Two unequal rooms joined by two doors

The hard box 0 < x < 3, 0 < y < 5 has a thin hard wall at x = 2, open for 0 < y < 1 and 2 < y < 4. Bound the lowest levels of the continuum −∇².

Bounds, including those on the lowest level's shift, are rounded outwards (lower ones down, upper ones up). Gaps, percentages and the shift come from the printed numbers.

Without the wall, the first levels are 34π²/225 = 1.491 and 61π²/225 = 2.676. With the doors shut, the first is 29π²/100 = 2.86219. At energy E, the mode sin qy with q = mπ/5 has κ = √(q² − E), and with unit value at the wall and zero at both ends, its slope drops there by D = κ(coth 2κ + coth κ).

Weinstein's method lowers the levels by relaxing ψ = 0 on the wall to the single condition ∫gψ dy = 0. Take g = 3 on (1, 1.25), 3 on (1.25, 1.75), 12 on (1.75, 2), 11 on (4, 4.25) and 2 on (4.25, 5), so that G = ∫g sin qy dy = [3 cos(q) + 9 cos(7q/4) − 12 cos(2q) + 11 cos(4q) − 9 cos(17q/4) − 2 cos(5q)]/q. At E = 2.07:

m | κ | D | G | G²/D ≤
1 | 1.2943i | −1.730 | 6.246 | −22.55
2 | 0.7006i | 0.9507 | 1.157 | 1.41
3 | 1.218 | 2.688 | 3.554 | 4.70
4 | 2.0607 | 4.190 | −6.778 | 10.97
5 | 2.793 | 5.607 | −0.637 | 0.08
6 | 3.4846 | 6.976 | 0.022 | 0.01
7 | 4.1563 | 8.315 | 1.523 | 0.28
8 | 4.816 | 9.633 | 2.394 | 0.60
9 | 5.469 | 10.94 | −3.587 | 1.18
11 | 6.760 | 13.52 | 0.568 | 0.03

The modes that the table skips have G = 0. The later terms add at most 2.81, for a total of at most −0.48. A negative total means that the constraint removes the one level below E, so λ₁ ≥ 2.07. From above, let ψ solve −∇²ψ = Eψ in each room. Across the doors it is piecewise linear, with 0 at the ends and 1 at 0.5, 5 at 2.5, 6 at 3 and 5 at 3.5. Its transform is F = [4 sin(q/2) − 2 sin(q) − 10 sin(2q) + 8 sin(5q/2) + 4 sin(3q) + 8 sin(7q/2) − 10 sin(4q)]/q². At E = 2.18:

m | κ | D | F | F²D ≤
1 | 1.3361i | −2.315 | 7.468 | −129.1
2 | 0.77515i | 0.8071 | −3.722 | 11.2
3 | 1.1718 | 2.614 | −2.865 | 21.5
4 | 2.034 | 4.140 | 4.199 | 73.0
5 | 2.773 | 5.568 | 0.405 | 1.0
6 | 3.4688 | 6.944 | −0.669 | 3.2
7 | 4.143 | 8.288 | 0.289 | 0.7
8 | 4.8048 | 9.610 | −0.184 | 0.4
9 | 5.459 | 10.92 | 0.890 | 8.7
11 | 6.752 | 13.50 | −0.596 | 4.8

The modes that the table skips have F = 0. The later terms add at most 3.8, for a total of at most −0.8. This has the sign of ∫|∇ψ|² − Eψ², so λ₁ ≤ 2.18. With several functions of each kind the sums become matrices, whose negative eigenvalues count the levels. The first row below starts afresh, with a constant g on each piece of wall and a single hat function in each door, and later rows subdivide these, most finely near the wall's tips.

functions g, ψ | λ₁ | λ₂ | λ₃ | λ₄ | λ₁'s gap/shift | time
2, 2 | 1.98 to 2.27 | 3.58 to 3.82 | 4.86 to 5.39 | 5.60 to 6.16 | 39% | 0.2 s
7, 7 | 2.083 to 2.143 | 3.656 to 3.707 | 5.134 to 5.207 | 5.83 to 5.95 | 8.0% | 0.2 s
14, 14 | 2.105 to 2.122 | 3.672 to 3.687 | 5.162 to 5.184 | 5.877 to 5.906 | 2.3% | 0.3 s
31, 31 | 2.1122 to 2.1136 | 3.678 to 3.680 | 5.170 to 5.173 | 5.888 to 5.892 | 0.19% | 0.6 s

The shift of λ₁ from the shut room is 0.7485 to 0.7500, and the table divides by the first. That is 55% of what removing the wall would give, with 60% of it open.